The anatomy of a DQG certificate for heptafulvene (C₈H₈), (8e, 8o)

The model geometry is planar C2v, with these bond lengths in Å: C1–C2 1.35; C2–C3, C2–C8 1.45; C3–C4, C7–C8 1.34; C4–C5, C6–C7 1.44; C5–C6 1.35; C1–H1, C1–H2 1.08; C3–H3, C8–H8 1.08; C4–H4, C7–H7 1.08; C5–H5, C6–H6 1.08. Angles: C3–C2–C1 119°, C4–C3–C2 131°, H1–C1–C2 122°, H3–C3–C2 113°, H4–C4–C3 116°, H5–C5–C4 115°. H is the Coulomb Hamiltonian of 8 electrons in the 8 natural orbitals of a ¹A₁ CASSCF/6-31G solution, with 24 inner orbitals (14 a₁, 10 b₂) kept full. This finite model is defined by its integrals in double precision, and its lower bounds say nothing about the continuum.

Orbitals (C2v labels; main atomic weights):
1 (b₁): π(C–C); C3/C8 2p 28%, C4/C7 2p 25%, C5/C6 2p 23%
2 (b₁): π(C1–C2, C5–C6); C5/C6 2p 44%, C2 2p 26%
3 (a₂): π(C3–C4, C7–C8); C4/C7 2p 52%, C3/C8 2p 43%
4 (b₁): mixed π; C5/C6 2p 27%, C1 2p 26%, C3/C8 2p 23%
5 (a₂): mixed π; C5/C6 2p 45%, C3/C8 2p 41%
6 (b₁): π*(C1–C2); C1 2p 36%, C4/C7 2p 33%, C2 2p 18%
7 (a₂): π*(C–C); C5/C6 2p 50%, C4/C7 2p 34%
8 (b₁): π*(C–C); C3/C8 2p 36%, C2 2p 33%, C4/C7 2p 18%

The determinant Φ with occupations |22220000⟩ lies at −307.4219 hartree. E is H's lowest singlet eigenvalue, in millihartree (mEh) from there, and −E will be called the correlation energy. Which spin and symmetry blocks of the D, Q and G conditions carry the lower bound, and which squares hold its slack?

Energy bounds are rounded outwards (lower ones down, upper ones up). The gaps and percentages that follow come from the printed numbers, except the channels' shares in Φ and Ψ, which are rounded to add up to 100%.

⟨H⟩ is linear in the one- and two-electron density matrices (the moments), so its minimum under conditions that every state obeys is a lower bound, here certified in interval arithmetic. The minimizing moments are called the optimum. With annihilators a, occupations n = a†a and their total N, ⟨B†B⟩ ≥ 0 for any linear combination B of monomials aa (D), a†a† (Q) or a†a (G). For aaa (T1) or a†aa (T2), the three-electron terms cancel in ⟨B†B + BB†⟩ ≥ 0. T2′ is ⟨B†B + CC†⟩ ≥ 0, where C is of type a†aa and B adds single annihilators to it. The moments are spin-invariant, and obey the sum rules ⟨X(N − 8)⟩ = ⟨XS_z⟩ = 0 for X = 1 or a†a. So the 8 electrons form 10 singlet and 18 triplet pairs, as do the 8 holes. The singlet operators are P(p,q) = (a_p↑a_q↓ + a_q↑a_p↓)/√2, P(p,p) = a_p↑a_p↓ and C(p,q) = (a†_p↑a_q↑ + a†_p↓a_q↓)/√2, and the triplets are represented by R(p,q) = a_p↑a_q↑ and M(p,q) = a†_p↑a_q↓. Each condition thus splits into a singlet and a triplet channel, which are matrices with a row for each operator.

Full CI (900 ¹A₁ functions) gives a state Ψ with the leading weights |22220000⟩ 0.812, |22200200⟩ 0.019, |22111100⟩ 0.015, |22202000⟩ 0.014, |21210200⟩ 0.011, |21212000⟩ 0.010 and occupations 1.945, 1.913, 1.909, 1.832, 0.148, 0.141, 0.059, 0.055. Ψ proves E ≤ −120.454 and is numerically exact, so a lower bound's gap to that is its own slack. DQG gives E ≥ −135.75 in 0.5 s, a gap of 15.296 mEh, or 13% of the correlation energy.

The multipliers found write H − L = Σ w B†B, with L the bound and w ≥ 0 in mEh, up to the sum rules and the spin average. So in Φ the squares add up to −L = 135.75 mEh. These are the largest, with the leading terms of each normalized B (all such details are uncertified).
block | terms of B that annihilate Φ | its other terms | w | ⟨B†B⟩ in Φ | product
G triplet B₂ | 0.60 M(1,7) + 0.53 M(3,8) + 0.34 M(2,7) + … | 0.15 M(5,4) − 0.10 M(6,3) + 0.08 M(5,2) − 0.08 M(7,1) − 0.07 M(8,3) + … | 307 | 0.054 | 16.6
G triplet A₁ | 0.48 M(2,6) + 0.46 M(1,8) − 0.45 M(2,8) + … | 0.16 M(6,4) − 0.11 M(6,2) + 0.09 M(8,2) − 0.08 M(8,1) − 0.04 M(5,3) + … | 281 | 0.055 | 15.5
G singlet A₁ | 0.36 C(1,2) + 0.33 C(2,4) + 0.30 C(6,8) + … | −0.09 C(5,3) + 0.06 C(6,4) + 0.05 C(8,4) − 0.04 C(6,1) + 0.03 C(6,2) + … | 710 | 0.017 | 12.1
G singlet B₂ | 0.50 C(1,5) − 0.41 C(4,7) + 0.41 C(3,8) + … | 0.12 C(5,1) − 0.12 C(7,4) + 0.08 C(8,3) + 0.07 C(6,3) + 0.07 C(5,2) + … | 222 | 0.049 | 10.9
That is 41% of the sum.

In Ψ they add up to the gap, and the bound would be exact if every B annihilated Ψ. These are the largest there.
block | terms of B that annihilate Φ | its other terms | w | ⟨B†B⟩ in Ψ | product
G singlet B₂ | 0.56 C(4,5) − 0.43 C(3,6) − 0.38 C(2,7) + … | 0.08 C(5,4) − 0.07 C(7,1) + 0.07 C(5,2) − 0.05 C(8,3) − 0.03 C(7,2) + … | 109 | 0.0090 | 0.981
G singlet A₁ | 0.36 C(1,2) + 0.33 C(2,4) + 0.30 C(6,8) + … | −0.09 C(5,3) + 0.06 C(6,4) + 0.05 C(8,4) − 0.04 C(6,1) + 0.03 C(6,2) + … | 710 | 0.0012 | 0.852
G singlet B₂ | 0.39 C(1,3) − 0.33 C(3,4) + 0.31 C(5,8) + … | −0.07 C(5,2) + 0.05 C(7,4) − 0.05 C(5,4) − 0.04 C(6,3) − 0.02 C(5,1) + … | 618 | 0.0010 | 0.618
G triplet A₁ | 0.50 M(3,7) + 0.41 M(1,6) − 0.41 M(4,8) + … | −0.10 M(5,3) − 0.08 M(7,3) + 0.06 M(8,4) − 0.06 M(6,1) − 0.04 M(8,1) + … | 320 | 0.0019 | 0.608
That is 20% of the sum.

Each channel's share of those two sums, over all its squares before rounding, and the bound without it:
channel | rows | in Φ | in Ψ | E ≥ without it | factor on the gap
D singlet | 36 | 17% | 16% | −139.44 | ×1.24
D triplet | 28 | < 1% | 3% | −135.94 | ×1.01
Q singlet | 36 | 14% | 13% | −138.50 | ×1.18
Q triplet | 28 | < 1% | 7% | −136.29 | ×1.04
G singlet | 64 | 34% | 37% | −728 | ×39.7
G triplet | 64 | 35% | 24% | −146.7 | ×1.72

Without the G singlet, the optimum violates G, for example on orbitals 1 [π(C–C)], 2 [π(C1–C2, C5–C6)] and 4 [mixed π]. Take B₁ = a†₂↓a₁↓, B₂ = a†₁↑a₂↑ and B₃ = a†₂↓a₄↓.
rounded mean of | Ψ | optimum
B₁†B₁ = n₁↓(1−n₂↓) = n₁↓ − n₁↓n₂↓ | 0.042 | 0.253
B₂†B₂ = (1−n₁↑)n₂↑ = n₂↑ − n₁↑n₂↑ | 0.026 | 0.253
B₃†B₃ = (1−n₂↓)n₄↓ = n₄↓ − n₂↓n₄↓ | 0.039 | 0.210
B₁†B₂ = a†₁↓a₂↓a†₁↑a₂↑ = a†₁↑a†₁↓a₂↓a₂↑ | 0.006 | −0.250
B₁†B₃ = (1 − n₂↓)a†₁↓a₄↓ | 0.000 | −0.168
B₂†B₃ = a†₂↑a₁↑a†₂↓a₄↓ = a†₂↑a†₂↓a₄↓a₁↑ | 0.007 | −0.125
For B = B₁ + B₂ + B₃, the last column gives ⟨B†B⟩ = 0.253 + 0.253 + 0.210 − 2×0.250 − 2×0.168 − 2×0.125 = −0.370, against 0.133 in Ψ.

Without the G triplet, the optimum violates G, for example on orbitals 1 [π(C–C)], 2 [π(C1–C2, C5–C6)], 4, 5 [mixed π] and 7 [π*(C–C)]. Take B₁ = a†₂↑a₄↓, B₂ = a†₅↑a₇↓ and B₃ = a†₁↑a₂↓.
rounded mean of | Ψ | optimum
B₁†B₁ = (1−n₂↑)n₄↓ = n₄↓ − n₂↑n₄↓ | 0.0228 | 0.0142
B₂†B₂ = (1−n₅↑)n₇↓ = n₇↓ − n₅↑n₇↓ | 0.0139 | 0.0096
B₃†B₃ = (1−n₁↑)n₂↓ = n₂↓ − n₁↑n₂↓ | 0.0211 | 0.0059
B₁†B₂ = a†₄↓a₂↑a†₅↑a₇↓ = a†₄↓a†₅↑a₇↓a₂↑ | 0.0033 | 0.0078
B₁†B₃ = a†₄↓a₂↑a†₁↑a₂↓ = −a†₁↑a†₄↓a₂↓a₂↑ | −0.0066 | −0.0086
B₂†B₃ = a†₇↓a₅↑a†₁↑a₂↓ = a†₁↑a†₇↓a₅↑a₂↓ | 0.0018 | 0.0048
For B = B₁ − B₂ + B₃, the last column gives ⟨B†B⟩ = 0.0142 + 0.0096 + 0.0059 − 2×0.0078 − 2×0.0086 − 2×0.0048 = −0.0127, against 0.0344 in Ψ.

Without the D singlet, the optimum violates D, for example on orbitals 4, 5 [mixed π] and 6 [π*(C1–C2)]. Take B₁ = a₄↓a₄↑, B₂ = a₆↓a₆↑ and B₃ = a₅↓a₅↑.
rounded mean of | Ψ | optimum
B₁†B₁ = n₄↑n₄↓ | 0.874 | 0.865
B₂†B₂ = n₆↑n₆↓ | 0.044 | 0.049
B₃†B₃ = n₅↑n₅↓ | 0.042 | 0.048
B₁†B₂ = a†₄↑a†₄↓a₆↓a₆↑ | −0.135 | −0.184
B₁†B₃ = a†₄↑a†₄↓a₅↓a₅↑ | −0.117 | −0.088
B₂†B₃ = a†₆↑a†₆↓a₅↓a₅↑ | 0.013 | −0.016
For B = B₁ + 3B₂ + 2B₃, the last column gives ⟨B†B⟩ = 0.865 + 9×0.049 + 4×0.048 − 6×0.184 − 4×0.088 − 12×0.016 = −0.150, against 0.316 in Ψ.

Dropping a single symmetry block of G gives these lower bounds, and factors on the gap.
symmetry | rows | singlet | triplet
A₁ | 34 | −510 (×25.5) | −142.1 (×1.42)
B₂ | 30 | −246.9 (×8.27) | −141.7 (×1.39)

Adding three-index channels to DQG, one at a time:
added | rows | E ≥ | gap closed | seconds
T1 doublet | 168 | −125.92 | 64% | 0.8
T1 quartet | 56 | −133.57 | 14% | 0.4
T2′ doublet | 520 | −121.060 | 96% | 5.4
T2′ quartet | 224 | −126.99 | 57% | 1.3
all four | 968 | −121.060 | 96% | 7.3